Sums of squares for the ladder with Ising legs and Heisenberg rungs in a field

Each cell n ∈ ℤ has two spins ½, with Pauli matrices (Xₙ, Yₙ, Zₙ) and (X′ₙ, Y′ₙ, Z′ₙ), and

H = Σₙ [XₙXₙ₊₁ + X′ₙX′ₙ₊₁ − 0.75 (XₙX′ₙ + YₙY′ₙ + ZₙZ′ₙ) − Zₙ − Z′ₙ].

Bound the ground-state energy per cell, e, by writing H as a constant plus squares.

Bounds are rounded outwards (lower ones down, upper ones up), but values after ≈ are rounded to the nearest. Gaps come from the printed numbers.

Term by term, e ≥ −6.25. Anticommuting terms do better: (−0.75X₁X′₁ − Z₁)² = 1.5625, (X′₁X′₂ − 0.75Y₁Y′₁ − Z′₁)² = 2.5625 and (X₁X₂ − 0.75Z₁Z′₁)² = 1.5625, so e ≥ −1.25 − √2.5625 − 1.25 ≥ −4.101.

A square A†A has a nonnegative mean, and a Pauli string's lies in [−1, 1]. Write ≃ for equality once summed over translates.
A = 3X₁ + 2iY₁ + 2X₂ has A†A = 17 − 12Z₁ + 12X₁X₂.
B = 3 − 2Z′₁ + 2X′₁X′₂ has B†B = 17 − 12Z′₁ + 12X′₁X′₂.
C = 1 − X₁X′₁ − Y₁Y′₁ − Z₁Z′₁ has C†C = 4 − 4X₁X′₁ − 4Y₁Y′₁ − 4Z₁Z′₁.
The summand of H is then ≃ (1/12) A†A + (1/12) B†B + (3/16) C†C − 43/12, so e ≥ −43/12 ≈ −3.5833.

A better choice:
D = 10X₁ + 7iY₁ − X′₁ + 6X₂ + 2X′₂ has D†D = 190 − 140Z₁ − 20X₁X′₁ − 12X′₁X₂ + 24X₂X′₂ + 120X₁X₂ − 4X′₁X′₂ + 40X₁X′₂ ≃ 190 − 140Z₁ + 4X₁X′₁ − 12X′₁X₂ + 120X₁X₂ − 4X′₁X′₂ + 40X₁X′₂.
E = 9X′₁ + 6iY′₁ + 2X₂ + 5X′₂ has E†E = 146 − 108Z′₁ + 36X′₁X₂ + 20X₂X′₂ + 90X′₁X′₂ ≃ 146 − 108Z′₁ + 20X₁X′₁ + 36X′₁X₂ + 90X′₁X′₂.
F = 12 − 5Z′₁ − 5X₁X′₁ − 4Y₁Y′₁ − 4Z₁Z′₁ + 6X′₁X′₂ has F†F = 262 + 40Z₁ − 120Z′₁ − 152X₁X′₁ − 136Y₁Y′₁ − 136Z₁Z′₁ + 144X′₁X′₂ − 60X₁X′₂.
The summand of H is then ≃ 0.00833 D†D + 0.0027 E†E + 0.00551 F†F − 3.42052 − 0.0542 Z₁ − 0.0472 Z′₁ + 0.0002 X₁X′₁ − 0.00064 Y₁Y′₁ − 0.00064 Z₁Z′₁ + 0.00276 X′₁X₂ + 0.0004 X₁X₂ − 0.00312 X′₁X′₂ − 0.0026 X₁X′₂, so e ≥ −3.53228, after subtracting the sizes of the leftover strings.

Matrix-product states of bond dimension χ give e ≤ −3.259 (χ = 2) and −3.272 (χ = 4 to 32). From its unrounded means, the best has ⟨D†D⟩ = 13.55, ⟨E†E⟩ = 11 and ⟨F†F⟩ = 10.7. With their weights these contribute 0.113 + 0.030 + 0.059 = 0.202 to its excess of about 0.260 over −3.53228, and the leftover strings the rest. The best product state found has −3.2500, which puts the correlation energy at about 0.0220. Gaps to −3.272 below are fractions of that.

A semidefinite program finds the best squares built from all strings, of limited length, in a window of sites (ordered 1, 1′, 2, …), with leftover terms of H bounded by their size:

most factors | most sites spanned | window | strings | e ≥ | gap | time
1 | 1 | 4 | 13 | −4.25001 | 44× | 0.01 s
1 | 1 | 12 | 37 | −4.25001 | 44× | 0.02 s
2 | 2 | 4 | 40 | −3.435 | 741% | 0.01 s
2 | 2 | 10 | 112 | −3.313 | 186% | 0.1 s
2 | 3 | 6 | 100 | −3.318 | 209% | 0.1 s
3 | 3 | 4 | 112 | −3.435 | 741% | 0.05 s
3 | 3 | 6 | 208 | −3.317 | 205% | 0.5 s
2 | 3 | 10 | 184 | −3.290 | 82% | 1 s
3 | 4 | 6 | 397 | −3.317 | 205% | 2 s

So −3.290 ≤ e ≤ −3.272. The lower bound comes from the row (2, 3, 10), by a separate certificate that is not printed. The row (2, 2, 10) falls from −3.313 to −3.327 when the squares may not use Yₙ anywhere, −3.327 without Y′ₙ, −3.322 without Xₙ, −3.322 without X′ₙ, −3.319 without YₙZ′ₙ, −3.319 without ZₙY′ₙ, −3.316 without XₙZ′ₙ and −3.316 without ZₙX′ₙ. Other strings, which it uses no more than these, were not tested.

uncertified mean | best row's optimum | trial state
XₙXₙ₊₁ | −0.692 | −0.715
X′ₙX′ₙ₊₁ | −0.692 | −0.715
XₙX′ₙ | 0.648 | 0.683
YₙY′ₙ | −0.020 | −0.002
ZₙZ′ₙ | 0.360 | 0.310
Zₙ | 0.582 | 0.549
Z′ₙ | 0.582 | 0.549
X′ₙXₙ₊₁ | −0.656 | −0.689
XₙX′ₙ₊₁ | −0.659 | −0.689